Twelve electrons in a two-dimensional parabolic dot

N = 12 electrons have H = Σ½(pᵢ² + rᵢ²) + ΣV(rᵢⱼ) on ℝ², in oscillator units, with V = 10/r for each of 66 pair distances r. The ratio of the oscillator length to the effective Bohr radius is thus 10. E is the ground-state energy.

Bounds are rounded outwards (lower ones down, upper ones up); a tiny safety margin can shift even round values. Gaps come from the printed numbers.

Filling shells gives 2 × 1 + 4 × 2 + 6 × 3 = 28 for V = 0, of which 27 is internal. Keeping fractions x of the internal kinetic energy and y of the trap leaves 27√(xy).

Tangent: convexity in r² gives 1/r ≥ 3/(2 × 5) − r²/(2 × 5³). Over 66 pairs that uses 12 × 10/5³ = 0.96000 of the trap, so E ≥ 1 + 27√0.04000 + 990/5, at least 204.39.

Pairs: give them 0.9 of the kinetic energy and 0.99 of the trap, as 1.8p²/12 + 0.99r²/24 + 10/r each. Its levels are certified to be at least 3.1668 if even and 3.1730 if odd, and the Young diagram [2⁶] allows the most even pairs, (66 − 24)/2 = 21. So E ≥ 1 + 27√(0.1 × 0.01) + 21 × 3.1668 + 45 × 3.1730 ≥ 211.14. Giving them everything, as Hall and Post do, yields 211.52, which is better.

Onsager: centre a countercharge 12 on the centre of mass, ρ = 0, with surface density ∝ √(6.65² − ρ²). In the plane its potential is at least 9π(1 − ρ²/88.445)/6.65, and its self-energy is 43.2π/6.65. Spreading each electron on a sphere of radius 6.65/√36 costs at most √36/6.65. As field energy is positive, ΣV + 0.961452 × ½Σρᵢ² ≥ 10 × (30.6128 − 10.8271) up to rounding, so E ≥ 1 + 27√0.038548 + 197.8570, at least 204.15.

From above, take the closed-shell determinant at internal frequency Ω. By relative quanta q, with 1/r in units of √(πΩ/2):
q | pairs | ⟨1/r⟩ | product
0 | 87/8 | 1 | 10.875
1 | 63/2 | 1/2 | 15.750
2 | 33/4 | 1/2 | 4.125
3 | 27/2 | 3/8 | 5.063
4 | 15/8 | 3/8 | 0.703
The sum is 36.516, so the energy is 1 + 13.5(Ω + 1/Ω) + 457.660√Ω, and Ω = 0.15 gives E ≤ 270.28.

Relative to the shift 270.28 − 28, the gaps are 27% for the tangent, 24% for pairs and 27% for Onsager, so 211.52 ≤ E ≤ 270.28.

For other N:
N | free | tangent point | tangent bound | radius | Onsager | Ω | upper
6 | 10 | 4 | 59.50 | 5.35 | 51.04 | 0.17 | 78.62
11 | 25 | 4.85 | 175.64 | 6.45 | 172.67 | 0.15 | 232.22
13 | 32 | 5.15 | 234.99 | 6.85 | 237.98 | 0.15 | 311.32
24 | 80 | 6.3 | 673.97 | 8.35 | 745.70 | 0.13 | 900.51